How much do the electrons of Cr¹⁸⁺ repel?

Cr¹⁸⁺ (carbon-like chromium) has 6 electrons and a fixed nucleus, with H = Σᵢ(−½∇ᵢ² − 24/rᵢ) + W (continuum, nonrelativistic, atomic units), where W sums 1/rᵢⱼ over 15 pairs. Bound ⟨W⟩ and ⟨Σ1/rᵢ⟩ in an exact ground state, of energy E.

Bounds are rounded outwards (lower ones down, upper ones up). The gap and percentages come from the printed numbers.

The Hartree–Fock determinant 1s² 2s² 2p² ³P gives E ≤ −788.8. So for any number t, a lower bound L on H + tW gives, in the ground state, t⟨W⟩ ≥ L − E ≥ L + 788.8. Smearing the 6 electrons to Gaussians of width s lowers their repulsion, and their difference from a screening charge (charges q shaped like exp(−r²/a²)) has a positive Coulomb energy. Dropping that square gives Onsager's inequality W ≥ Σᵢu(rᵢ) − D, with u(r) = maxₛ[Σq erf(r/√(a² + s²))/r − 1/(√(2π)s)] and D = ΣΣqq′/√(π(a² + a′²)). That leaves independent electrons, whose lowest levels we add up. At t = 0, (q, a) = (1.52, 0.064), (2, 0.16), (2.47, 0.31) gives D ≤ 81.50 (the unrounded sum of self-energies near 14.4, 9.97, 7.85 and cross terms near 19.9, 13.4, 16.0). At a few radii, with one term for each Gaussian and the smeared electron's self-energy last, adding the terms as rounded:

r | best s | u(r) | screened charge 24 − ru
0.05 | 0.054 | 18.3 + 13.0 + 8.8 − 7.4 = 32.7 | 22.4
0.1 | 0.073 | 13.0 + 11.6 + 8.5 − 5.5 = 27.6 | 21.2
0.2 | 0.12 | 7.3 + 8.4 + 7.5 − 3.3 = 19.9 | 20.0
0.5 | 0.28 | 3.00 + 3.89 + 4.49 − 1.42 = 9.96 | 19.0

Lower bounds on the filled levels of −½∇² − 24/r + u are 1s² −256.74, 2s² −54.05, 2p² −52.00, so E ≥ −725.58 − 81.50 ≥ −807.1. That gap, 18.3 or 2.3% of the upper bound's size, gets divided by t, so t can't be small, while a large t distorts the atom.

The ground state's kinetic energy is |E| (virial theorem), so rescaling it gives the sharper 2|E| − t⟨W⟩ ≤ 2√(|E||L|). As |E| − √(|E||L|) grows with |E| here, 788.8 may stand for |E|. The table shows both versions.

t | L | ⟨W⟩, plain | ⟨W⟩, rescaled
−1 | −864.0 | ≤ 75.2 | ≤ 73.5
−0.95 | −861.1 | ≤ 76.2 | ≤ 74.5
−0.7 | −846.6 | ≤ 82.6 | ≤ 81.2
−0.5 | −835.1 | ≤ 92.6 | ≤ 91.3
−0.2 | −818.2 | ≤ 147.0 | ≤ 145.7
0.7 | −769.6 | ≥ 27.4 | ≥ 27.5
1.5 | −729.3 | ≥ 39.6 | ≥ 40.4
2 | −705.5 | ≥ 41.6 | ≥ 42.8
3 | −661.4 | ≥ 42.4 | ≥ 44.3
5 | −593.5 | ≥ 39.0 | ≥ 41.8
7 | −555.1 | ≥ 33.3 | ≥ 36.3

At t = −1, the repulsion is gone, and L = −24²(2/2 + 4/8). Hence ⟨W⟩ ≤ 2(788.8 − √(788.8 × 864.0))/(−1) ≤ 73.5.

At t = 3, with u and D multiplied by 4, (q, a) = (1.59, 0.071), (1.63, 0.19), (2.74, 0.43) gives 4D ≤ 252.67 (the unrounded sum of self-energies near 56.8, 22.3, 27.9 and cross terms near 57.7, 45.1, 42.9) and, per electron, the lower bounds 1s² −184.32, 2s² −12.51, 2p² −7.52, so H + tW ≥ −408.70 − 252.67 ≥ −661.4. Hence ⟨W⟩ ≥ 2(788.8 − √(788.8 × 661.4))/3 ≥ 44.3.

So 44.3 ≤ ⟨W⟩ ≤ 73.5, around the determinant's 72.0. The width is 41% of that value and 1.6 times the energy gap, and rescaling removed 11% of the plain interval. The virial theorem also gives 24⟨Σ1/rᵢ⟩ = ⟨W⟩ + 2|E|, so ⟨Σ1/rᵢ⟩ is between (44.3 + 1577.6)/24 ≥ 67.5 and (73.5 + 1614.2)/24 ≤ 70.4. The determinant has 2 × 23.61 + 2 × 5.40 + 2 × 5.36 ≈ 68.7, subshell by subshell. The ratio of repulsion to nuclear attraction, ⟨W⟩/(⟨W⟩ + 2|E|), lies between 0.026 and 0.045.